A one-dimensional cluster A₂B₂ with contact forces

The real line holds two bosons A of mass 3 and two bosons B of mass 2. H = Σpᵢ²/2mᵢ + Σgᵢⱼδ(xᵢ − xⱼ) over six pairs (ħ = 1), where g(AA) = 1, g(AB) = −4 and g(BB) = −2. Is A₂B₂ stable, and where is the bottom E of its spectrum?

Decimal bounds, including those on the margin of stability, are rounded outwards (lower ones down, upper ones up). Percentages come from the printed bounds.

A pair of reduced mass μ has the cusp exp(−κ|x|), with κ = −μg: κ(AA) = −1 × 3/2 = −3/2, κ(AB) = 4 × 6/5 = 24/5 and κ(BB) = 2 × 1 = 2. So AB is bound at −½ × 24/5 × 4 = −48/5 and B₂ is bound at −½ × 2 × 2 = −2.

Hall–Post: the internal kinetic energy is the sum of the pairs' relative ones with weights (mᵢ + mⱼ)/10, and each weight divides that pair's energy. Dropping the AA repulsion leaves E ≥ −4 × (48/5)/(1/2) − 2/(2/5) = −409/5 = −81.8000.

Barta: E is at least the least Hψ/ψ of any positive ψ. The product ψ of the six cusps cancels every δ, and decays in each gap at the rate a = Σκ of the pairs spanning it. With vᵢ = −∂ᵢ ln ψ/mᵢ, the four orderings up to reflection have
ordering | a | v | Hψ/ψ = −Σ½mv² | probability, rounded to sum to 1
AABB | 81/10, 96/5, 58/5 | −27/10, −37/10, 19/5, 29/5 | −2187/200 − 4107/200 − 361/25 − 841/25 = −1591/20 | 0.2030
ABAB | 81/10, 101/10, 58/5 | −27/10, −1, −1/2, 29/5 | −2187/200 − 1 − 3/8 − 841/25 = −919/20 | 0.3859
ABBA | 81/10, 101/10, 81/10 | −27/10, −1, 1, 27/10 | −2187/200 − 1 − 1 − 2187/200 = −2387/100 | 0.2763
BAAB | 58/5, 101/10, 58/5 | −29/5, 1/2, −1/2, 29/5 | −841/25 − 3/8 − 3/8 − 841/25 = −6803/100 | 0.1348
The least value, in AABB, proves E ≥ −1591/20 = −79.5500. The probabilities go as 1/Πa, halved for ABBA and BAAB with no separate mirror image, and averaging with their unrounded values gives E ≤ −49.6446.

The v need not be a gradient. Squaring ∂ᵢ + mᵢvᵢ proves E ≥ −max Σ½mv² whenever the separation speeds of two neighbours, before and after their exchange, add up to at least −2g: −2 for AA, 8 for AB and 4 for BB. The optimum rounds to this, with v reversed and negated in mirror images.
ordering | v | Σ½mv²
AABB | −2.1, −3.1, 2.9, 4.9 | 53.45
ABAB | −3.63, −1.26, 0.74, 5.6 | 53.53435
ABBA | −4.14, −1, 1, 4.14 | 53.4188
BAAB | −5.13, 0.5, −0.5, 5.13 | 53.3838
In ABAB, for instance, AB has 2.37 + 5.63 = 8 with BAAB, BA has 2 + 6 = 8 with AABB and AB has 4.86 + 3.14 = 8 with ABBA. Hence E ≥ −53.53435.

For an upper bound, let the rate in a gap depend freely on the two groups that it separates: a = 9.8 for A–AB₂, 10.9 for B–A₂B, 17.8 for A₂–B₂ and 11.8 for AB–AB.
ordering | probability | v | Σ½mv² | contacts Σga
AABB | 0.2484 | −49/15, −8/3, 3.45, 5.45 | 68.28 | 9.8 − 71.2 − 21.8 = −83.2
ABAB | 0.3747 | −49/15, −1, 0.3, 5.45 | 46.84 | −39.2 − 47.2 − 43.6 = −130
ABBA | 0.2084 | −49/15, −1, 1, 49/15 | 34.01 | −39.2 − 23.6 − 39.2 = −102
BAAB | 0.1685 | −5.45, −0.3, 0.3, 5.45 | 59.68 | −43.6 + 11.8 − 43.6 = −75.4
The unrounded entries give E ≤ −51.6849, and sums of 3, 8 and 24 such functions, with identical particles told apart and then symmetrized, give −52.1168, −52.2855 and −52.3196 (0.96 s).

Against E ≤ −52.3196, relative gaps are 56% for Hall–Post, 52% for Barta and 2.2% for the unrounded v, whose bound is −53.4624 (8 ms). Dropping the AA repulsion lowers that to −57.497. Uncertified, the optimum's multipliers (and the trial state) give probability 0.352 (0.377) to ABAB, 0.303 (0.269) to AABB and 0.159 (0.186) to ABBA, the trial state's three likeliest orderings, while ⟨δ⟩ is 3.54 (4.13) for AA, 6.25 (6.15) for AB and 5.25 (5.20) for BB.

The same bound on the fragments gives thresholds of at least −26.5766 for A + AB₂, at least −19.2517 for B + A₂B, −96/5 for AB + AB and −2 for A₂ + B₂. So A₂B₂ is stable, by at least 25.7430, or about 49% of |E|.